Checking a proposed bound for the XXZ model on a triangle with a tail

Each site has a spin ½ with Pauli matrices X, Y, Z, and a string is a product of these. A bound on the lowest eigenvalue E₀ is claimed by adding the numbered lines. Is the proof sound, and is the claim true?
  (a) H = −3X₁X₂ − 3Y₁Y₂ − 3X₁X₃ − 3Y₁Y₃ − 3X₂X₃ − 3Y₂Y₃ − 3X₃X₄ − 3Y₃Y₄ + 2Z₁Z₂ + 2Z₁Z₃ + 2Z₂Z₃ + 2Z₃Z₄
    (1) 2Z₁Z₂ + 2Z₁Z₃ + 2Z₂Z₃ ≥ −2, as the strings commute, and their product keeps the three terms from all being negative
    (2) −3X₁X₂ − 3Y₂Y₃ ≥ −3√2, as these anticommute
    (3) −3Y₁Y₂ − 3X₂X₃ ≥ −3√2, as these anticommute
    (4) −3X₁X₃ − 3Y₃Y₄ ≥ −3√2, as these anticommute
    (5) −3Y₁Y₃ − 3X₃X₄ ≥ −3√2, as these anticommute
    (6) 2Z₃Z₄ ≥ −2
    Claim: E₀ ≥ −4 − 12√2
  (b) H = 2X₁X₂ + 2Y₁Y₂ + 2X₁X₃ + 2Y₁Y₃ + 2X₂X₃ + 2Y₂Y₃ + 2X₃X₄ + 2Y₃Y₄ + Z₁Z₂ + Z₁Z₃ + Z₂Z₃ + Z₃Z₄
    (1) 2X₁X₂ + 2X₁X₃ + 2X₂X₃ ≥ −2, as one term is frustrated
    (2) 2Y₁Y₂ + 2Y₁Y₃ + 2Y₂Y₃ ≥ −2, as one term is frustrated
    (3) Z₁Z₂ ≥ −1
    (4) Z₁Z₃ + 2X₃X₄ ≥ −√5, as these anticommute
    (5) Z₂Z₃ + 2Y₃Y₄ ≥ −√5, as these anticommute
    (6) Z₃Z₄ ≥ −1
    Claim: E₀ ≥ −6 − 2√5
  (c) H = −3X₁X₂ − 3Y₁Y₂ − 3X₁X₃ − 3Y₁Y₃ − 3X₂X₃ − 3Y₂Y₃ − 3X₃X₄ − 3Y₃Y₄ − Z₁Z₂ − Z₁Z₃ − Z₂Z₃ − Z₃Z₄
    (1) −3X₁X₃ − 3Y₁Y₃ − Z₁Z₃ ≥ −5, as one term is frustrated
    (2) −3X₃X₄ − 3Y₃Y₄ − Z₃Z₄ ≥ −5, as one term is frustrated
    (3) −3X₁X₂ − 3Y₂Y₃ ≥ −3√2, as these anticommute
    (4) −Z₁Z₂ ≥ −1
    (5) −3Y₁Y₂ − 3X₂X₃ ≥ −3, as when one string is ±1 the rest have mean 0
    (6) −Z₂Z₃ ≥ −1
    Claim: E₀ ≥ −15 − 3√2

Proved bounds are rounded outwards (lower ones down, upper ones up). Percentages come from the rounded numbers as printed.

(a) Line by line:
(1) (Z₁Z₂)(Z₁Z₃) = Z₂Z₃, so when the first two terms are negative the third is positive. The cheapest term to give up leaves −2.
(2) (−3X₁X₂ − 3Y₂Y₃)² = 18, so the minimum is −3√2.
(3) (−3Y₁Y₂ − 3X₂X₃)² = 18, so the minimum is −3√2.
(4) (−3X₁X₃ − 3Y₃Y₄)² = 18, so the minimum is −3√2.
(5) (−3Y₁Y₃ − 3X₃X₄)² = 18, so the minimum is −3√2.
(6) (2Z₃Z₄)² = 4, so the minimum is −2.
The left sides add up to H. So the proof is sound, and E₀ ≥ −4 − 12√2 ≥ −20.9706.

For an upper bound, start from the state with X₁X₂ = Y₁Y₂ = X₃X₄ = Y₃Y₄ = 1. With c = cos θ and s = sin θ, U = exp(iθG/2) has U†PU = cP + i·sPG if P anticommutes with G. Apply U in turn for
  G = Y₁Z₃X₄, c₁ = 15/17, s₁ = −8/17
  G = X₂Z₃Y₄, c₂ = 15/17, s₂ = 8/17
Only products of the fixed strings have nonzero means in the starting state, so ⟨X₁X₂⟩ = ⟨X₃X₄⟩ = c₁ = 15/17, ⟨Y₁Y₂⟩ = ⟨Y₃Y₄⟩ = c₂ = 15/17, ⟨X₁X₃⟩ = c₁s₂ = 120/289, ⟨Y₁Y₃⟩ = −s₁c₂ = 120/289, ⟨X₂X₃⟩ = s₂ = 8/17, ⟨Y₂Y₃⟩ = −s₁ = 8/17, ⟨Z₁Z₂⟩ = ⟨Z₃Z₄⟩ = −c₁c₂ = −225/289, ⟨Z₁Z₃⟩ = 0, ⟨Z₂Z₃⟩ = s₁s₂ = −64/289. This gives ⟨H⟩ = −3·(15/17) − 3·(15/17) − 3·(120/289) − 3·(120/289) − 3·(8/17) − 3·(8/17) − 3·(15/17) − 3·(15/17) + 2·(−225/289) + 2·(−64/289) + 2·(−225/289) = −5624/289 ≤ −19.4602.

Hence −20.9706 ≤ E₀ ≤ −19.4602, a gap of 7.8% of the trial energy's depth below the spectrum's mean (at 0). Numerically (uncertified) E₀ ≈ −19.6619, so the lower bound has 87% of the slack.

(b) Line by line:
(1) (X₁X₂)(X₁X₃) = X₂X₃, so when the first two terms are negative the third is positive. The cheapest term to give up leaves −2.
(2) (Y₁Y₂)(Y₁Y₃) = Y₂Y₃, so when the first two terms are negative the third is positive. The cheapest term to give up leaves −2.
(3) (Z₁Z₂)² = 1, so the minimum is −1.
(4) (Z₁Z₃ + 2X₃X₄)² = 5, so the minimum is −√5.
(5) (Z₂Z₃ + 2Y₃Y₄)² = 5, so the minimum is −√5.
(6) (Z₃Z₄)² = 1, so the minimum is −1.
The left sides add up to H. So the proof is sound, and E₀ ≥ −6 − 2√5 ≥ −10.4722.

For an upper bound, take the state with X₁X₂ = Y₁Y₂ = X₃X₄ = Y₃Y₄ = −1. Only products of the fixed strings have nonzero means, so ⟨X₁X₃⟩ = ⟨Y₁Y₃⟩ = ⟨X₂X₃⟩ = ⟨Y₂Y₃⟩ = ⟨Z₁Z₃⟩ = ⟨Z₂Z₃⟩ = 0, ⟨Z₁Z₂⟩ = ⟨Z₃Z₄⟩ = −1. This gives ⟨H⟩ = 2·(−1) + 2·(−1) + 2·(−1) + 2·(−1) − 1 − 1 = −10.

Hence −10.4722 ≤ E₀ ≤ −10, a gap of 4.7% of the trial energy's depth below the spectrum's mean (at 0). Numerically E₀ ≈ −10.0000, so the lower bound has all of the slack.

(c) Line by line:
(1) (−X₁X₃)(−Y₁Y₃) = −Z₁Z₃, so when the first two terms are negative the third is positive. The cheapest term to give up leaves −5.
(2) (−X₃X₄)(−Y₃Y₄) = −Z₃Z₄, so when the first two terms are negative the third is positive. The cheapest term to give up leaves −5.
(3) (−3X₁X₂ − 3Y₂Y₃)² = 18, so the minimum is −3√2.
(4) (−Z₁Z₂)² = 1, so the minimum is −1.
(5) (−3Y₁Y₂ − 3X₂X₃)² = 18, so the minimum is −3√2, not −3. It is reached where no one string is ±1.
(6) (−Z₂Z₃)² = 1, so the minimum is −1.
The left sides add up to H. With line (5) corrected, the argument proves only E₀ ≥ −5 − 5 − 3√2 − 1 − 3√2 − 1 = −12 − 6√2 ≥ −20.4853, against the claimed −15 − 3√2 ≈ −19.2426.

For an upper bound, start from the state with X₁X₂ = Y₁Y₂ = X₃X₄ = Y₃Y₄ = 1. Apply U in turn for
  G = Y₁Z₃X₄, c₁ = 3/5, s₁ = −4/5
  G = X₂Z₃Y₄, c₂ = 15/17, s₂ = 8/17
  G = Z₁X₃Y₄, c₃ = 24/25, s₃ = 7/25
Then ⟨X₁X₂⟩ = ⟨X₃X₄⟩ = c₁c₃ − s₁s₂s₃ = 1448/2125, ⟨Y₁Y₂⟩ = ⟨Y₃Y₄⟩ = c₂c₃ = 72/85, ⟨X₁X₃⟩ = c₁s₂c₃ − s₁s₃ = 1052/2125, ⟨Y₁Y₃⟩ = −s₁c₂ = 12/17, ⟨X₂X₃⟩ = s₂ = 8/17, ⟨Y₂Y₃⟩ = −s₁c₃ − c₁s₂s₃ = 1464/2125, ⟨Z₁Z₂⟩ = ⟨Z₃Z₄⟩ = −c₁c₂ = −9/17, ⟨Z₁Z₃⟩ = −c₂s₃ = −21/85, ⟨Z₂Z₃⟩ = s₁s₂c₃ + c₁s₃ = −411/2125. This gives ⟨H⟩ = −3·(1448/2125) − 3·(72/85) − 3·(1052/2125) − 3·(12/17) − 3·(8/17) − 3·(1464/2125) − 3·(1448/2125) − 3·(72/85) + 9/17 + 21/85 + 411/2125 + 9/17 = −1254/85 ≤ −14.7529. That does not contradict the claim.

On any set of mutually anticommuting strings P, Σ⟨P⟩² ≤ 1, because the operator Σ⟨P⟩P has the mean Σ⟨P⟩² and squares to that same number. These inequalities can be added with weights. The weighted sets
  2 × {Y₁Y₂, X₂X₃, Z₁Z₃}
  2 × {X₁X₂, Y₁Y₃, Z₂Z₃}
  1 × {Y₁Y₃, X₂X₃, Z₁Z₂}
  2 × {Y₂Y₃, X₃X₄, Z₁Z₃}
  1 × {X₁X₃, Y₂Y₃, Z₃Z₄}
  2 × {X₁X₃, Y₃Y₄, Z₂Z₃}
add up to 2⟨X₁X₂⟩² + 2⟨Y₁Y₂⟩² + 3⟨X₁X₃⟩² + 3⟨Y₁Y₃⟩² + 3⟨X₂X₃⟩² + 3⟨Y₂Y₃⟩² + 2⟨X₃X₄⟩² + 2⟨Y₃Y₄⟩² + ⟨Z₁Z₂⟩² + 4⟨Z₁Z₃⟩² + 4⟨Z₂Z₃⟩² + ⟨Z₃Z₄⟩² ≤ 10. By Cauchy–Schwarz, with each squared coupling divided by its coefficient in that sum,
  ⟨H⟩² ≤ 10·(9/2 + 9/2 + 9/3 + 9/3 + 9/3 + 9/3 + 9/2 + 9/2 + 1 + 1/4 + 1/4 + 1) = 325,
so E₀ ≥ −5√13 ≥ −18.0278. The claim is true, though its proof was not sound.

Hence −18.0278 ≤ E₀ ≤ −14.7529, a gap of 22% of the trial energy's depth below the spectrum's mean (at 0). Numerically E₀ ≈ −14.8489, so the lower bound has 97% of the slack.